Two unequal rooms joined by three doors

The hard box 0 < x < 19, 0 < y < 11 has a thin hard wall at x = 14, open for 0 < y < 2, 5 < y < 6 and 7 < y < 10. Bound the lowest levels of the continuum −∇².

Bounds, including those on the lowest level's shift, are rounded outwards (lower ones down, upper ones up). Gaps, percentages and the shift come from the printed numbers.

Without the wall, the first levels are 482π²/43681 = 0.1089 and 845π²/43681 = 0.1909. With the doors shut, the first is 317π²/23716 = 0.1319221. At energy E, the mode sin qy with q = mπ/11 has κ = √(q² − E), and with unit value at the wall and zero at both ends, its slope drops there by D = κ(coth 14κ + coth 5κ).

Weinstein's method lowers the levels by relaxing ψ = 0 on the wall to the single condition ∫gψ dy = 0. Take g = 4 on (2, 2.25), 3 on (2.25, 4.75), 10 on (4.75, 5), 10 on (6, 6.25), 5 on (6.25, 6.75), 12 on (6.75, 7), 6 on (10, 10.25) and 1 on (10.25, 11), so that G = ∫g sin qy dy = [4 cos(2q) − cos(9q/4) + 7 cos(19q/4) − 10 cos(5q) + 10 cos(6q) − 5 cos(25q/4) + 7 cos(27q/4) − 12 cos(7q) + 6 cos(10q) − 5 cos(41q/4) − cos(11q)]/q. At E = 0.13:

m | κ | D | G | G²/D ≤
1 | 0.220075i | −3.519 | 17.285 | −84.90
2 | 0.4430 | 0.8967 | 2.8503 | 9.07
3 | 0.7772 | 1.555 | −3.968 | 10.13
4 | 1.084 | 2.168 | 0.397 | 0.08
5 | 1.3817 | 2.763 | 0.274 | 0.03
6 | 1.675 | 3.350 | −7.714 | 17.77
7 | 1.9664 | 3.933 | 4.394 | 4.91
8 | 2.256 | 4.512 | −0.302 | 0.03
9 | 2.545 | 5.090 | −3.977 | 3.11
10 | 2.833 | 5.666 | 0.275 | 0.02

The later terms add at most 25.60, for a total of at most −14.15. A negative total means that the constraint removes the one level below E, so λ₁ ≥ 0.13. From above, let ψ solve −∇²ψ = Eψ in each room. Across the doors it is piecewise linear, with 0 at the ends and 1 at 1, 2 at 1.5, 4 at 5.5, 5 at 7.5, 6 at 8.5 and 4 at 9.5. Its transform is F = [−sin(q) + 6 sin(3q/2) − 4 sin(2q) − 8 sin(5q) + 16 sin(11q/2) − 8 sin(6q) − 10 sin(7q) + 9 sin(15q/2) + 3 sin(17q/2) + 6 sin(19q/2) − 8 sin(10q)]/q². At E = 0.131:

m | κ | D | F | F²D ≤
1 | 0.2223354i | −7.582 | 10.902 | −901.1
2 | 0.4419 | 0.8946 | −10.582 | 100.2
3 | 0.7766 | 1.554 | 8.076 | 101.4
4 | 1.0835 | 2.167 | −0.458 | 0.5
5 | 1.3814 | 2.763 | −0.249 | 0.2
6 | 1.675 | 3.350 | 6.377 | 136.3
7 | 1.966 | 3.932 | −4.426 | 77.1
8 | 2.256 | 4.512 | 0.916 | 3.8
9 | 2.545 | 5.090 | 2.139 | 23.3
10 | 2.833 | 5.666 | −0.290 | 0.5

The later terms add at most 201.0, for a total of at most −256.8. This has the sign of ∫|∇ψ|² − Eψ², so λ₁ ≤ 0.131. With several functions of each kind the sums become matrices, whose negative eigenvalues count the levels. The first row below starts afresh, with a constant g on each piece of wall and a single hat function in each door, and later rows subdivide these, most finely near the wall's tips.

functions g, ψ | λ₁ | λ₂ | λ₃ | λ₄ | λ₁'s gap/shift | time
3, 3 | 0.13007 to 0.13090 | 0.2735 to 0.2782 | 0.3708 to 0.3741 | 0.421 to 0.446 | 55% | 0.1 s
13, 11 | 0.13033 to 0.13053 | 0.2750 to 0.2762 | 0.3722 to 0.3729 | 0.4287 to 0.4340 | 13% | 0.2 s
26, 24 | 0.130396 to 0.130447 | 0.2754 to 0.2758 | 0.3724 to 0.3727 | 0.4304 to 0.4319 | 3.4% | 0.3 s
55, 53 | 0.1304180 to 0.1304225 | 0.2755 to 0.2756 | 0.3725 to 0.3726 | 0.4310 to 0.4312 | 0.30% | 0.7 s

The shift of λ₁ from the shut room is 0.001499 to 0.001505, and the table divides by the first. That is 6.5% of what removing the wall would give, with 55% of it open.